A particle in a polyiamond of 23 triangles

·· ·· ▲A ▼B ▲C ▼D ··
▼E ▲F ▼G ▲H ▼I ▲J ··
▲K ▼L ▲M ▼N ▲O ▼P ··
▼Q ▲R ▼S ▲T ▼U ▲V ▼W

These equilateral triangles of side 1 are joined along their common edges. Bound the lowest eigenvalue λ₁ of the continuum −∇² with hard walls. Which corners limit the accuracy?

Bounds are rounded outwards (lower ones down, upper ones up), and the tabulated levels μ are rounded down. Gaps come from the printed bounds.

The area is 23√3/4, so Faber–Krahn gives λ₁ ≥ 1.824. Along the three lattice directions, chord lengths ℓ are at most (4, 4, 3) in G, H, N, S and U; (4, 3, 3) in F, I, L, M, O and T; (3, 3, 3) in J and P. Each chord costs at least π²/ℓ², |∇ψ|² is 2/3 of the three squared derivatives' sum, and no triangle, listed or not, has a smaller Σ1/ℓ² than the first, so λ₁ ≥ (2π²/3)(1/16 + 1/16 + 1/9) ≥ 1.553.

Crouzeix–Raviart functions are linear on each triangle and match only at edge midpoints. Their lowest level μ obeys μu = 16u − 4s, where s sums u over the other edges of an edge's two triangles. By Collatz–Wielandt, the largest s/u for any positive u on the 27 inner edges bounds μ from below:

edge | u | s | s/u ≤
AB | 21 | 46 + 25 = 71 | 3.381
AG | 46 | 21 + 63 + 77 = 161 | 3.500
BC | 25 | 21 + 20 + 45 = 86 | 3.440
CD | 20 | 25 + 45 = 70 | 3.500
CI | 45 | 25 + 20 + 72 + 41 = 158 | 3.512
EF | 36 | 63 + 62 = 125 | 3.473
FG | 63 | 46 + 36 + 62 + 77 = 221 | 3.508
FL | 62 | 36 + 63 + 44 + 75 = 218 | 3.517
GH | 77 | 46 + 63 + 72 + 90 = 271 | 3.520
HI | 72 | 45 + 77 + 90 + 41 = 253 | 3.514
HN | 90 | 77 + 72 + 89 + 79 = 317 | 3.523
IJ | 41 | 45 + 72 + 25 = 142 | 3.464
JP | 25 | 41 + 45 = 86 | 3.440
KL | 44 | 62 + 17 + 75 = 154 | 3.500
KQ | 17 | 44 + 15 = 59 | 3.471
LM | 75 | 62 + 44 + 89 + 68 = 263 | 3.507
MN | 89 | 90 + 75 + 68 + 79 = 312 | 3.506
MS | 68 | 75 + 89 + 35 + 39 = 238 | 3.500
NO | 79 | 90 + 89 + 45 + 53 = 277 | 3.507
OP | 45 | 25 + 79 + 53 = 157 | 3.489
OU | 53 | 79 + 45 + 34 + 27 = 185 | 3.491
QR | 15 | 17 + 35 = 52 | 3.467
RS | 35 | 68 + 15 + 39 = 122 | 3.486
ST | 39 | 68 + 35 + 34 = 137 | 3.513
TU | 34 | 53 + 39 + 27 = 119 | 3.500
UV | 27 | 53 + 34 + 8 = 95 | 3.519
VW | 8 | 27 | 3.375

So μ ≥ 16 − 4×317/90 = 86/45, from HN. Liu's bound 1/λ₁ ≤ 1/μ + (0.1893h)² allows for what such functions miss on triangles of side h. With h = 1 it gives λ₁ ≥ 1.788. From above, take a continuous piecewise linear ψ with these values on the lattice with h = 1/2, where dots lie on the wall:

             ·   ·   ·   ·   ·
           ·   5   5   3   ·
 ·   ·   ·   8  11   8   ·
   ·   4  11  16  15   8   ·
     ·  11  18  19  14   6   ·
   ·   8  16  19  17   9   ·
 ·   4  10  15  15  10   ·   ·   ·
   ·   4   7   8   7   3   1   ·
     ·   ·   ·   ·   ·   ·   ·

With Σψ² = 3933 and Σψψ′ = 10157 over neighbouring pairs, λ₁ ≤ 32(11799 − 10157)/(11799 + 10157) ≤ 2.394. On finer meshes, the same two methods give:

h | edges | μ | lower | upper | gap/upper | time
1/2 | 123 | 2.142 | 2.101 | 2.384 | 12% | 8 ms
1/4 | 522 | 2.200 | 2.189 | 2.281 | 4.0% | 20 ms
1/8 | 2148 | 2.221 | 2.218 | 2.249 | 1.4% | 40 ms
1/16 | 8712 | 2.229 | 2.228 | 2.239 | 0.49% | 0.5 s (also bounding λ₂ to λ₅)

The finest mesh also proves λ₂ ≥ ρ = 4.89. For a normalized trial state u of energy Λ < ρ and a field σ with div σ = −Λu, let η² = ∫|σ − ∇u|². Lehmann–Goerisch gives 1/λ₁ ≤ 1/Λ + ρη²/(Λ²(ρ − Λ)).

degree | triangles | η² | lower | upper Λ | gap/upper | time
2 | 92 | 0.0175 | 2.214 | 2.2466 | 1.5% | 20 ms
4 | 92 | 0.00374 | 2.2291 | 2.23603 | 0.31% | 20 ms
2 | 180, graded | 0.00298 | 2.2309 | 2.2364 | 0.25% | 20 ms
4 | 268, graded | 1.9×10⁻⁵ | 2.233642 | 2.2336774 | 0.0016% | 50 ms

At a corner of angle θ, ψ grows as r to the power 180°/θ. With degree 4 and no grading, the small triangles that touch singular corners hold these shares of η²:

corner shared by | angle | exponent | share
OPUVW | 300° | 3/5 | 57.4%
AEFG | 240° | 3/4 | 16.2%
EFKL | 240° | 3/4 | 15.8%
CDIJ | 240° | 3/4 | 10.0%
JP | 120° | 3/2 | 0.1%
the other four together | – | – | 0.2%

The rest of the mesh holds 0.3%.